Inner projections for two electrons on a 4-sphere, with screened Coulomb repulsion

Two electrons on the surface of a 4-sphere in ℝ⁵ have H = −½(∇₁² + ∇₂²) + V, with V = 30/(r + r³) along the chord r, for unit radius. E is the lowest level of symmetry ³Dᵉ, whose states are functions of r times x₁y₁ − x₂y₂.

Bounds are rounded outwards (lower ones down, upper ones up). Gaps come from the printed numbers.

Write the state as f(r) times the free state with orbital momenta 0 and 2. On f, H = 5 + K + V, and means ⟨…⟩ have the weight r⁵(4 − r²)² on [0, 2]. Here Krᵏ = ¼k(k + 10) rᵏ − k(k + 4) rᵏ⁻², so Kr = −5/r + (11/4)r and Kr² = −12 + 6r². Its levels are 0, 6, 14, 24, … ⟨Krᵏ⟩ = 0 and ⟨r⟩ = 320/231 give ⟨r⁻¹⟩ = 16/21, ⟨r²⟩ = 2, ⟨r³⟩ = 1280/429, ⟨r⁴⟩ = 32/7, ⟨r⁵⟩ = 1024/143, ⟨r⁶⟩ = 80/7 and ⟨r⁷⟩ = 4096/221.

Schwarz's inequality gives V ≥ |g⟩⟨g|/⟨g²/V⟩ for any g. Choosing g = (K − ε)f makes this weaker repulsion solvable: it lifts as many of K's levels above ε as the quadratic form G = ⟨fg⟩ + ⟨g²/V⟩ has negative directions. Try f = 1 + 6r, with Kf = −30/r + (33/2)r and 1/V = (r + r³)/30:
⟨f²⟩ = ⟨1 + 12r + 36r²⟩ = 1 + 1280/77 + 72 = 6901/77
⟨f Kf⟩ = ⟨−30/r − 180 + (33/2)r + 99r²⟩ = −160/7 − 180 + 160/7 + 198 = 18
⟨(r + r³)f²⟩ = ⟨r + 12r² + 37r³ + 12r⁴ + 36r⁵⟩ = 320/231 + 24 + 47360/429 + 384/7 + 36864/143 = 192376/429
⟨(r + r³)f Kf⟩ = ⟨−30 − 180r − (27/2)r² − 81r³ + (33/2)r⁴ + 99r⁵⟩ = 236559/1001
⟨(r + r³)(Kf)²⟩ = ⟨900/r − 90r − (2871/4)r³ + (1089/4)r⁵⟩ = 4800/7 − 9600/77 − 27840/13 + 25344/13 = 28416/77.
So G ≈ 30.301 − 105.38ε + 14.948ε², negative from 0.300 to 6.749. K's next level is 6, so this proves only E − 5 ≥ 6.

At ε = 6.731, two levels must be lifted:
f = 1 + 0.15r − 0.52r²
g = −0.75/r − 0.491 − 0.59715r + 0.38012r²
⟨fg⟩ ≈ −0.2792
⟨g²/V⟩ ≈ 0.1590;
f = 1 − 2.8r + 3.3r²
g = 14/r − 46.331 + 11.1468r − 2.4123r²
⟨fg⟩ ≈ ⟨14/r − 85.531 + 187.0736r − 186.51564r² + 43.53888r³ − 7.96059r⁴⟩ ≈ −95.2311
⟨g²/V⟩ ≈ ⟨6.5333333/r − 43.242267 + 88.489065r − 79.923239r² + 93.548388r³ − 38.473601r⁴ + 11.786629r⁵ − 1.7926284r⁶ + 0.19397304r⁷⟩ ≈ 95.2208.
G ≈ [[−0.1202, 0.00341], [0.00341, −0.0103]] is negative definite, so E − 5 ≥ 6.731. Bazley's projection on 1, 2, 4, 8 and 16 of K's eigenfunctions gives 6.000, 6.7225, 6.732450, 6.732540910 and 6.732540946.

Building f from the first n of 1, r, r², …, with Rayleigh–Ritz in the same, encloses E − 5. Gaps are relative to V's shift of this level, about 6.73.
n | lower | upper | gap | time
2 | 5.99 | 6.87 | 13% | 40 ms
3 | 6.7316 | 6.7334 | 0.027% | 10 ms
4 | 6.732486 | 6.732571 | 0.0013% | 10 ms
6 | 6.732540894 | 6.732540982 | 1.3×10⁻⁶% | 20 ms
So, with Bazley's lower bound, 11.732540946 ≤ E ≤ 11.732540982.